Sharing out the kinetic energy in BeH₄⁷⁺ as a piece of the face-centred cubic lattice

Nuclei 1–5, of charges 4, 1, 1, 1, 1, are fixed at (0,0,0), (1,0,1), (1,1,2), (2,1,1) and (3,2,1), in units of 0.5/√2. An electron in ℝ³, at distances r₁, …, r₅ from them, has H = −½Δ − 4/r₁ − 1/r₂ − 1/r₃ − 1/r₄ − 1/r₅ in atomic units. How well do fragments of fewer than 5 nuclei bound its ground energy E from below?

Bounds are rounded outwards (lower ones down, upper ones up). Gaps, and the percentages of them closed, come from the printed bounds.

The point group is C₁, and no two sites are equivalent. The distances are
site | to 1 | to 2 | to 3 | to 4 | to 5
1 | 0 | 0.5 | 0.866 | 0.866 | 1.32
2 | 0.5 | 0 | 0.5 | 0.5 | 1
3 | 0.866 | 0.5 | 0 | 0.5 | 0.866
4 | 0.866 | 0.5 | 0.5 | 0 | 0.5
5 | 1.32 | 1 | 0.866 | 0.5 | 0

If H is an average of Hamiltonians with charges on fewer sites, E is at least the average of their ground energies, since H's ground state is a trial state for each of these fragments. Single atoms do best with charge 8 each and the weights 1/2, 1/8, 1/8, 1/8 and 1/8, which gives E ≥ −32. For more sites, a search with linear programs picks weights, and charges in steps of 0.5. Beyond pairs it skips some sets of sites, favouring the most spread out. Pairs are certified in spheroidal coordinates, larger fragments by Birman–Schwinger.

With nearest-neighbour pairs:
−½Δ − 6/r₁ − 1.5/r₂ (sites 0.5 apart) ≥ −21.04, weight 2/3
−½Δ − 6/r₃ − 3/r₄ (sites 0.5 apart) ≥ −24.26, weight 1/6
−½Δ − 3/r₄ − 6/r₅ (sites 0.5 apart) ≥ −24.26, weight 1/6
The charges add up: (2/3)(6) = 4 on {1}; (2/3)(1.5) = 1 on {2}; (1/6)(6) = 1 on {3}; (1/6)(3) + (1/6)(3) = 1 on {4}; (1/6)(6) = 1 on {5}. So E ≥ −(2/3)(21.04) − (1/6)(24.26) − (1/6)(24.26) ≥ −22.12.

With all pairs:
−½Δ − 3.5/r₁ − 3.5/r₂ (sites 0.5 apart) ≥ −14.34, weight 2/7
−½Δ − 4/r₁ − 4/r₃ (sites 0.866 apart) ≥ −13.62, weight 5/28
−½Δ − 4.5/r₁ − 4.5/r₃ ≥ −16.32, weight 4/63
−½Δ − 4.5/r₁ − 4.5/r₄ (sites 0.866 apart) ≥ −16.32, weight 2/9
−½Δ − 4/r₁ − 4/r₅ (sites 1.32 apart) ≥ −11.35, weight 1/4
The charges add up: (2/7)(3.5) + (5/28)(4) + (4/63)(4.5) + (2/9)(4.5) + (1/4)(4) = 4 on {1}; (2/7)(3.5) = 1 on {2}; (5/28)(4) + (4/63)(4.5) = 1 on {3}; (2/9)(4.5) = 1 on {4}; (1/4)(4) = 1 on {5}. So E ≥ −(2/7)(14.34) − (5/28)(13.62) − (4/63)(16.32) − (2/9)(16.32) − (1/4)(11.35) ≥ −14.03.

With triples:
−½Δ − 4/r₁ − 2/r₂ − 2/r₅ (sites 0.5, 1.32, 1 apart) ≥ −13.77, weight 1/2
−½Δ − 4/r₁ − 2/r₃ − 2/r₄ (sites 0.866, 0.866, 0.5 apart) ≥ −13.01, weight 1/2
The charges add up: (1/2)(4) + (1/2)(4) = 4 on {1}; (1/2)(2) = 1 on {2}; (1/2)(2) = 1 on {3}; (1/2)(2) = 1 on {4}; (1/2)(2) = 1 on {5}. So E ≥ −(1/2)(13.77) − (1/2)(13.01) ≥ −13.39.

With quadruples:
−½Δ − 4/r₁ − 1/r₂ − 2/r₃ − 1.5/r₅ (sites 0.5, 0.866, 1.32, 0.5, 1, 0.866 apart) ≥ −13.76, weight 1/2
−½Δ − 4/r₁ − 1/r₂ − 2/r₄ − 0.5/r₅ (sites 0.5, 0.866, 1.32, 0.5, 1, 0.5 apart) ≥ −12.92, weight 1/2
The charges add up: (1/2)(4) + (1/2)(4) = 4 on {1}; (1/2)(1) + (1/2)(1) = 1 on {2}; (1/2)(2) = 1 on {3}; (1/2)(2) = 1 on {4}; (1/2)(1.5) + (1/2)(0.5) = 1 on {5}. So E ≥ −(1/2)(13.76) − (1/2)(12.92) ≥ −13.34.

All 5 nuclei together, with 8 Sturmian shells each, give −13.35 ≤ E ≤ −13.16 in 1.9 s. Gaps are measured from −13.16.
fragments | site sets tried | lower | gap/(−E) | previous gap closed | added time
atoms | 5 | −32 | 143% | – | –
nearest-neighbour pairs | 5 | −22.12 | 68% | 52% | 0.7 s
all pairs | 10 | −14.03 | 6.6% | 90% | 0.3 s
triples | 6 | −13.39 | 1.7% | 74% | 10 s
quadruples | 4 | −13.34 | 1.4% | 22% | 29 s
About 22% of the last gap is slack in the fragments' own floors, judging by uncertified energies.

By weight, the chosen pairs are 0.875 apart, against 0.742 over all 10 pairs. Searching again without one pair takes −14.03 to −16.53 for {1,3}, −16.53 for {1,4}, −15.99 for {1,5} and −15.66 for {1,2}. The pair bound lets each fragment choose its own state, with these uncertified moments:
state | ⟨−½Δ⟩ | ⟨1/r⟩ at 1 | ⟨1/r⟩ at 2 | ⟨1/r⟩ at 3 | ⟨1/r⟩ at 4 | ⟨1/r⟩ at 5
{1,2}, charges 3.5, 3.5 | 8.09 | 3.20 | 3.20 | – | – | –
{1,3}, charges 4, 4 | 7.21 | 2.60 | – | 2.60 | – | –
{1,3}, charges 4.5, 4.5 | 8.90 | 2.80 | – | 2.80 | – | –
{1,4}, charges 4.5, 4.5 | 8.90 | 2.80 | – | – | 2.80 | –
{1,5}, charges 4, 4 | 7.14 | 2.31 | – | – | – | 2.31
all 5 | 7.9 | 3.87 | 2.22 | 1.32 | 1.33 | 0.825